Bose–Hubbard model on the dice lattice at filling 1

Each site of the infinite dice lattice (a triangular array of A sites, with a B site in every triangle joined to its corners) holds any number of bosons, n = b†b. An A site (1/3 of all) has 6 neighbours, and a B site has 3 neighbours.
H = −Σ_⟨ij⟩ K_ij + Σ u_i, with K_ij = b_i†b_j + h.c. and u = 15n(n − 1), to which B sites add −8n.
Bound e, the lowest energy per site at mean density ⟨n⟩ = 1.

Bounds and percentage ranges are rounded outwards (lower ends down, upper ends up), and the tail's coefficients down. Gaps and other percentages come from the printed numbers.

Anderson's bound writes H as a sum of overlapping cluster Hamiltonians h, each at least its lowest level. A chemical potential handles the density: replacing u by v = u + 0.9n shifts e by 0.9. Each h conserves N = Σ n, so small N can be diagonalized (levels at or near the minimum are rounded down, to certified floors). For the tail of large N, h is bounded by a sum of one-site floors, since ±K_ij ≤ n_i + n_j.
A bond, from A to B, has h = −K₁₂ + (1/6)v₁ + (1/3)v₂. On |0, 2⟩, |1, 1⟩, |2, 0⟩ it is [79/15, −√2, 0; −√2, −133/60, −√2; 0, −√2, 5.3]. For N = 0…2 the lowest levels are 0, −2.716, −2.7167. For whole n the floor is 2.5n² − 3.35n ≥ 5n − 6.7 on A and 5n² − (251/30)n ≥ 5n − 251/30 on B, so h ≥ 5N − 226/15, which is at least −0.0667 from N = 3 on. So e ≥ −0.9 + 2 × (−2.7167) ≥ −6.334.

For the star of bonds around an A site, let h be 0.82u − 9.9n at the centre, plus the mean of 0.62u − 9.12n − 3.36K over its 6 neighbours. For N = 0…10 the lowest levels are 0, −10.141, −12.897, −15.517, −18.008, −20.368, −22.584, −24.6238, −24.592, −24.293, −23.764, and none is below −23.009 from there to N = 14. For whole n the floor is 12.3n² − 25.56n ≥ 3n − 16.26 on the centre and 1.55n² − 4.4567n ≥ 3n − 8.7134 on each of 6 tips, so h ≥ 3N − 68.5404, which is at least −23.5404 from N = 15 on.
For the star of bonds around a B site, let h be 0.69u − 5.55n at the centre, plus the mean of 0.09u − 0.105n − 1.32K over its 3 neighbours. For N = 0…7 the lowest levels are 0, −11.122, −11.323, −11.4339, −11.4343, −10.839, −10.071, −9.115. For whole n the floor is 10.35n² − 22.74n ≥ 1.335n − 13.725 on the centre and 0.45n² − 0.925n ≥ 1.335n − 2.73 on each of 3 tips, so h ≥ 1.335N − 21.915, which is at least −11.235 from N = 8 on.
The stars add up to H with u replaced by u − 10.11n, so e ≥ 10.11 + 1/3 × (−24.6238) + 2/3 × (−11.4343) ≥ −5.721.

Trial states bound e from above. The best Gutzwiller product of one-site states that was found has n = 1. On-site energy −5.333 and hopping 0 give e ≤ −5.333. Products of clusters of 2 and 1 sites, holding 1/6 of the bonds, give −5.380. Those of 4 sites, holding 5/12 of the bonds, give −5.453. A pair gas starts from n = 1 everywhere, with energy −5.333. Exciting a bond to the normalized first-order correction to its two sites costs Δ = 26.02, with matrix element τ = 1.932. Let ψ be the square root of a distribution that excites disjoint bonds with weight y² each, y = 0.071. As ψ ≥ 0 and no off-diagonal element of H is positive, other hops can be dropped, and a bond that is excited with probability w adds at most w(Δ − 2τ/y). The monomer–dimer recursion gives w ≥ 0.004846. With 2 bonds per site that adds at most −0.275, so e ≤ −5.608.

In the table, a cluster's bonds first have equal weights within a class, each with its share of its ends. Then each u, n and bond gets its own weight. The chemical potential is optimized for every entry. Sectors up to the listed N (lower for a row's smaller clusters) are certified one by one, on symmetric states, which hold the lowest level by Perron–Frobenius. A double star is a bond and every bond that touches it. 'With all neighbours' adds every adjacent site, and all bonds among them. An asterisk means that the tail's floor is reached, so a higher N could do better. Gaps from the reweighted bounds to −5.608 are relative to T = 0.527, the size of the retained hopping energy in the pair gas.
clusters | sites | N ≤ | states in the largest sector | e ≥ (equal) | e ≥ (reweighted) | gap | seconds
bonds | 2 | 24 | 25 | −6.334 | −6.334 | 138% | 0.08
4-rings | 4 | 8 | 55 | −5.893 | −5.893 | 54% | 0.06
two 4-rings on one bond | 6 | 11 | 2240 | −5.807 | −5.754 | 28% | 0.8
stars | 7, 4 | 15 | 498 | −5.809 | −5.721 | 21% | 0.8
double stars | 9 | 19 | 43248 | −5.776 | −5.687 | 15% | 32
bonds with all neighbours | 9 | 16 | 105872 | −5.773 | −5.685* | 15% | 98

For the bonds with all neighbours, leaving the weights of n, of u or of the bonds unoptimized gives −5.724, −5.749 or −5.738. With all weights free, also making equivalent sites agree on every P(n) up to n = 4 gives −5.684. Thus −5.684 ≤ e ≤ −5.608, and the Gutzwiller bound is too high by 52% to 67% of T.

With the hopping scaled by s, using reweighted stars:
s | e ≥ | Gutzwiller e ≤ | its largest |⟨b⟩|
1/4 | −5.353 | −5.333 | 0
1/2 | −5.416 | −5.333 | 0
3/4 | −5.535 | −5.333 | 0
5/4 | −5.986 | −5.368 | 0.42
3/2 | −6.338 | −5.596 | 0.63
2 | −7.286 | −6.441 | 0.77
As e is concave in s, the true hopping energy at s = 1 is at least (−6.338 + 5.608)/0.5 = −1.46 and at most (−5.608 + 5.416)/0.5 = −0.384.